Lowest level of a quantum-well structure with 250 meV barriers

In this cross-section the outer rectangles reach to infinity. The inner columns are 4, 4 and 3 nm wide, and the inner rows, from the top, 3, 4 and 8 nm high.

  1    2    3    4    5
  6    7   [8]  [9]  10
[11] [12] [13] [14] [15]
 16  [17] [18]  19   20
 21  [22]  23   24   25

Brackets mark the well material, with V = 0 and effective mass m = 0.045. Elsewhere V = 250 meV and m = 0.08. Bound the lowest level E of −∇·c∇ + V in the plane, where c = (38.1/m) meV·nm², and its binding energy below the continuum of the quantum wells. Then bound the probabilities of some well-occupied rectangles.

Bounds, including those on the binding energy and probabilities, are rounded outwards (lower ones down, upper ones up). Gaps, binding energies and the probabilities' ranges come from the printed bounds.

In meV and nm, c = 846.7 in the well and 476.3 outside. Motion along any one column or row costs at least that line's one-dimensional lowest level ε.

line | well widths | ε ≥
column 1, 6, 11, 16, 21 | 4 nm | 107.4
column 2, 7, 12, 17, 22 | unbounded | 0
column 3, 8, 13, 18, 23 | 15 nm | 21.1
column 4, 9, 14, 19, 24 | 7 nm | 59.6
column 5, 10, 15, 20, 25 | 4 nm | 107.4
row 1, 2, 3, 4, 5 | no well | 250
row 6, 7, 8, 9, 10 | 7 nm | 59.6
row 11, 12, 13, 14, 15 | unbounded | 0
row 16, 17, 18, 19, 20 | 8 nm | 50.6
row 21, 22, 23, 24, 25 | 4 nm | 107.4

The outermost lines put the continuum's edge between 107.449 and 107.450. With ε as the potential along the other axis, and the smaller c throughout, the adiabatic bound is E ≥ 36.4 by columns and 42.4 by rows. Hard walls around an 8×12 nm rectangle give E ≤ 846.7×13π²/576 ≤ 188.7, too high to show binding.

Hersch's method gives each shared border its own number p, and adds p∫ψ² over that border to the energy on one side and −p∫ψ² on the other, which changes nothing in total. Each rectangle then separates into intervals with these Robin coefficients at their ends (c∂ψ/∂n + pψ = 0), and E is at least the lowest rectangle's level. The table gives each interval's two coefficients and its ground state, with rounded constants and coordinates measured within the rectangle, and adds up the exact levels, each rounded down.

rectangle | x ends: ground state | y ends: ground state | level ≥
1 | (open, −75): exp(0.157x) | (−290, open): exp(−0.609y) | 250 − 11.9 − 176.6 = 61.5
2 | (75, −185): cosh(0.402x + 0.41) | (−230, open): exp(−0.483y) | 250 − 77.1 − 111.1 = 61.8
3 | (185, 30): cos(0.287x − 0.93) | (−330, open): exp(−0.693y) | 250 + 39.3 − 228.7 = 60.6
4 | (−30, 215): sin(0.268(3−x) + 0.54) | (−325, open): exp(−0.682y) | 250 + 34.2 − 221.8 = 62.4
5 | (−215, open): exp(−0.451x) | (−210, open): exp(−0.441y) | 250 − 97.1 − 92.6 = 60.3
6 | (open, −50): exp(0.105x) | (−295, 290): cosh(0.620(3−y) + 2.4) | 250 − 5.3 − 182.9 = 61.8
7 | (50, −155): cosh(0.348x + 0.31) | (−250, 230): cosh(0.527(3−y) + 1.6) | 250 − 57.7 − 132.3 = 60.0
8 | (155, 60): cos(0.237x − 0.66) | (−130, 330): sin(0.124(3−y) + 0.31) | 47.5 + 12.9 = 60.4
9 | (−60, 215): cos(0.190x + 0.36) | (−95, 325): sin(0.193(3−y) + 0.47) | 30.6 + 31.4 = 62.0
10 | (−215, open): exp(−0.451x) | (−210, 210): exp(−0.441y) | 250 − 97.1 − 92.6 = 60.3
11 | (open, −145): exp(0.171x) | (130, 295): cos(0.319y − 0.45) | −24.9 + 86.3 = 61.4
12 | (145, −40): cos(0.140x − 0.89) | (0, 250): cos(0.228y) | 16.5 + 44.0 = 60.5
13 | (40, 90): cos(0.189x − 0.24) | (10, 130): cos(0.187y − 0.063) | 30.2 + 29.7 = 59.9
14 | (−90, 185): sin(0.113(3−x) + 0.48) | (125, 95): cos(0.244y − 0.54) | 10.7 + 50.3 = 61.0
15 | (−185, open): exp(−0.219x) | (280, 210): cos(0.346y − 0.76) | −40.5 + 101.4 = 60.9
16 | (open, −270): exp(0.567x) | (30, −130): cosh(0.277y + 0.23) | 250 − 153.1 − 36.6 = 60.3
17 | (270, 0): cos(0.234(4−x)) | (175, 0): cos(0.127(8−y)) | 46.4 + 13.7 = 60.1
18 | (0, 265): cos(0.233x) | (245, −10): sin(0.132y + 0.43) | 45.8 + 14.6 = 60.4
19 | (−265, 105): cosh(0.573(3−x) + 0.41) | (170, −125): sinh(0.261y + 0.93) | 250 − 156.2 − 32.5 = 61.3
20 | (−105, open): exp(−0.220x) | (40, −280): cosh(0.588y + 0.14) | 250 − 23.2 − 164.7 = 62.1
21 | (open, −295): exp(0.619x) | (open, −30): exp(0.0630y) | 250 − 182.8 − 1.9 = 65.3
22 | (295, 175): cos(0.338x − 0.80) | (open, −175): exp(0.207y) | 96.5 − 36.2 = 60.3
23 | (−175, 250): sinh(0.360(4−x) + 0.84) | (open, −245): exp(0.514y) | 250 − 61.7 − 126.1 = 62.2
24 | (−250, 295): sinh(0.521(3−x) + 1.2) | (open, −170): exp(0.357y) | 250 − 129.3 − 60.7 = 60.0
25 | (−295, open): exp(−0.619x) | (open, −40): exp(0.0840y) | 250 − 182.8 − 3.4 = 63.8

Hence E ≥ 59.9, set by rectangle 13. Subdividing tightens this. Each row below uses the optimal p on its grid for the lower bound, and Rayleigh–Ritz with piecewise biquadratic functions for the upper one. Those end in exponential tails.

parts per inner side | per open side | numbers p | lower | upper | gap/binding | time
1 | 1 | 40 | 60.60 | 66.44 | 13% | 9 ms
2 | 2 | 180 | 62.01 | 63.00 | 2.2% | 20 ms
4 | 4 | 760 | 62.45 | 62.68 | 0.51% | 80 ms
8 | 8 | 3120 | 62.600 | 62.658 | 0.13% | 0.2 s
16 | 17 | 13284 | 62.640 | 62.656 | 0.036% | 2.1 s

It binds by 44.793 to 44.810 meV (the table divides by the first), where the adiabatic bound allows 65.1 and the certificate 47.6.

Add a potential ±v where the ground state has probability P. As a trial state it gives E(±v) ≤ E ± vP, so with E ≤ 62.656, Hersch's lower bounds on E(+v) and E(−v) confine P.

place | v | E(+v) ≥ | E(−v) ≥ | proved range of P | best trial state
18 | 5 | 63.665 | 61.490 | 20.1% to 23.4% | 21.7%
17 | 5 | 63.640 | 61.507 | 19.6% to 23.0% | 21.3%
13 | 5 | 63.352 | 61.823 | 13.9% to 16.7% | 15.3%
12 | 5 | 63.173 | 62.007 | 10.3% to 13.0% | 11.7%
the barrier | 5 | 63.068 | 62.123 | 8.2% to 10.7% | 9.5%